An electron in a layer with a magnetic field and a Robin wall: local-energy bounds

In effective atomic units, H = −½ d²/dz² + 0.00125(z − 2.5)² acts in the 1D continuum region 0 < z < 10, with ∂ψ/∂z = 0.25ψ at z = 0 and ψ = 0 at z = 10. A magnetic field B = 0.05 lies in the plane of the walls, and the momentum along them centres its parabola at z = 2.5. Bound E, the second level, from both sides.

Bounds, including intermediate ones, are rounded outwards (lower ones down, upper ones up). Gaps and shortfalls come from the printed numbers.

Since 0.0078125 − 0.00625z + 0.00125z² ≥ 0, and the second level without it is at least 0.1332, E ≥ 0.1332.

Put z = 10x and write ψ = f(x). On 0 < x < 1,
  Hf = [−16f″ + (25 − 200x + 400x²)f]/3200.
The boundary conditions are f′(0) = (5/2)f(0) and f(1) = 0. Any such f with one simple node and a bounded local energy e = Hf/f is the second eigenfunction of H − e, with eigenvalue 0, so E lies between the extremes of e. The node is put at x = 3/8. For e to stay finite, f needs f″(1) = 0 and f″(3/8) = 0.

The simplest choice is f = 1728 + 4320x − 31635x² + 9205x³ + 39950x⁴ − 23568x⁵ = (1 − x)(3 − 8x)(576 + 3552x + 943x² − 2946x³). Then e = (70368 + 183264x − 91285x² + 231710x³ + 193280x⁴ − 235680x⁵)/(368640 + 2273280x + 603520x² − 1885440x³), which is least near x = 0.37 and greatest at x = 1, so 0.116 ≤ E ≤ 0.259.

Degree 6 allows:
  f = (1 − x)(3 − 8x)(36 + 222x + 343x² − 796x³ + 320x⁴) = 108 + 270x − 1125x² − 4385x³ + 12460x⁴ − 9888x⁵ + 2560x⁶,
  f′ = 270 − 2250x − 13155x² + 49840x³ − 49440x⁴ + 15360x⁵,
  f″ = −2250 − 26310x + 149520x² − 197760x³ + 76800x⁴,
  3200·Hf = 38700 + 406110x − 2431245x² + 3387535x³ − 490300x⁴ − 4493200x⁵ + 7025600x⁶ − 4467200x⁷ + 1024000x⁸,
  e = (2580 + 36534x − 35005x² + 60x³ + 60880x⁴ − 76480x⁵ + 25600x⁶)/(23040 + 142080x + 219520x² − 509440x³ + 204800x⁴).
Expand both polynomials in x^j(1 − x)^(6 − j):
j | numerator | denominator | ratio
0 | 2580 | 23040 | 0.1120
1 | 52014 | 280320 | 0.1856
2 | 186365 | 1275520 | 0.1461
3 | 276980 | 2250240 | 0.1231
4 | 255070 | 1760000 | 0.1449
5 | 103590 | 608000 | 0.1704
6 | 14169 | 80000 | 0.1771
The denominators are positive, so f has no other zero and e is a weighted mean of the ratios. Rows 0 and 1, rounded outwards, prove 0.1119 ≤ E ≤ 0.1856.

Degree 8 does better:
  f = (1 − x)(3 − 8x)(54 + 333x + 357x² − 413x³ − 1076x⁴ + 1304x⁵ − 384x⁶) = 162 + 405x − 2160x² − 2502x³ + 4171x⁴ + 12444x⁵ − 24104x⁶ + 14656x⁷ − 3072x⁸,
  f′ = 405 − 4320x − 7506x² + 16684x³ + 62220x⁴ − 144624x⁵ + 102592x⁶ − 24576x⁷,
  f″ = −4320 − 15012x + 50052x² + 248880x³ − 723120x⁴ + 615552x⁵ − 172032x⁶,
  3200·Hf = 73170 + 217917x − 871032x² − 3450630x³ + 11310595x⁴ − 11372732x⁵ + 1329512x⁶ + 10164800x⁷ − 12649600x⁸ + 6476800x⁹ − 1228800x¹⁰,
  e = (24390 + 162069x + 238869x² − 706541x³ + 542564x⁴ + 82600x⁵ − 700800x⁶ + 598400x⁷ − 153600x⁸)/(172800 + 1065600x + 1142400x² − 1321600x³ − 3443200x⁴ + 4172800x⁵ − 1228800x⁶).
Expand both polynomials in x^j(1 − x)^(8 − j):
j | numerator | denominator | ratio
0 | 24390 | 172800 | 0.1411
1 | 357189 | 2448000 | 0.1459
2 | 2056272 | 13440000 | 0.1530
3 | 5495962 | 37587200 | 0.1462
4 | 7972609 | 56476800 | 0.1412
5 | 7003081 | 47004800 | 0.1490
6 | 3406378 | 21766400 | 0.1565
7 | 844968 | 5376000 | 0.1572
8 | 87951 | 560000 | 0.1571
Rows 0 and 7 prove 0.1411 ≤ E ≤ 0.1572.

The next level is Δ ≈ 0.201 higher. Polynomials that share a numerical solution's node, near x = 0.3701, are fitted to flatten e about its energy. Checked exactly, they give:
degree | lower | upper | gap/Δ | seconds
7 | 0.140 | 0.157 | 0.085 | 0.01
9 | 0.1486 | 0.1498 | 0.0060 | 0.02
11 | 0.149222 | 0.149279 | 2.8e-4 | 0.03
13 | 0.1492503 | 0.1492525 | 1.1e-5 | 0.04
16 | 0.1492513860 | 0.1492513910 | 2.5e-8 | 0.06

At E ≈ 0.1493 the eigenfunction's series begins 1 + 2.5x − 14.1x² − 13.9x³ + 32.8x⁴ + 31.6x⁵, and f/162 begins 1 + 2.5x − 13.3x² − 15.4x³ + 25.7x⁴ + 76.8x⁵. The printed f of degree 8 has ⟨z⟩ ≈ 4.572, against 4.570 for the eigenfunction (both uncertified). Its bounds are 0.080 Δ apart, while its mean energy is only 9.9e-5 Δ above E (from unrounded values). With the node held at 3/8, the fit of degree 16 gives only 0.1448 ≤ E ≤ 0.1524, a gap of 0.038 Δ. The comparison bound falls short of the best upper bound by 0.080 Δ (potential's minimum).

Local-energy bounds on the same level as the outer wall moves:
outer wall's z | lower | upper
7 | 0.26577 | 0.26578
9 | 0.17410 | 0.17411
10 | 0.14925 | 0.14926
13 | 0.11395 | 0.11396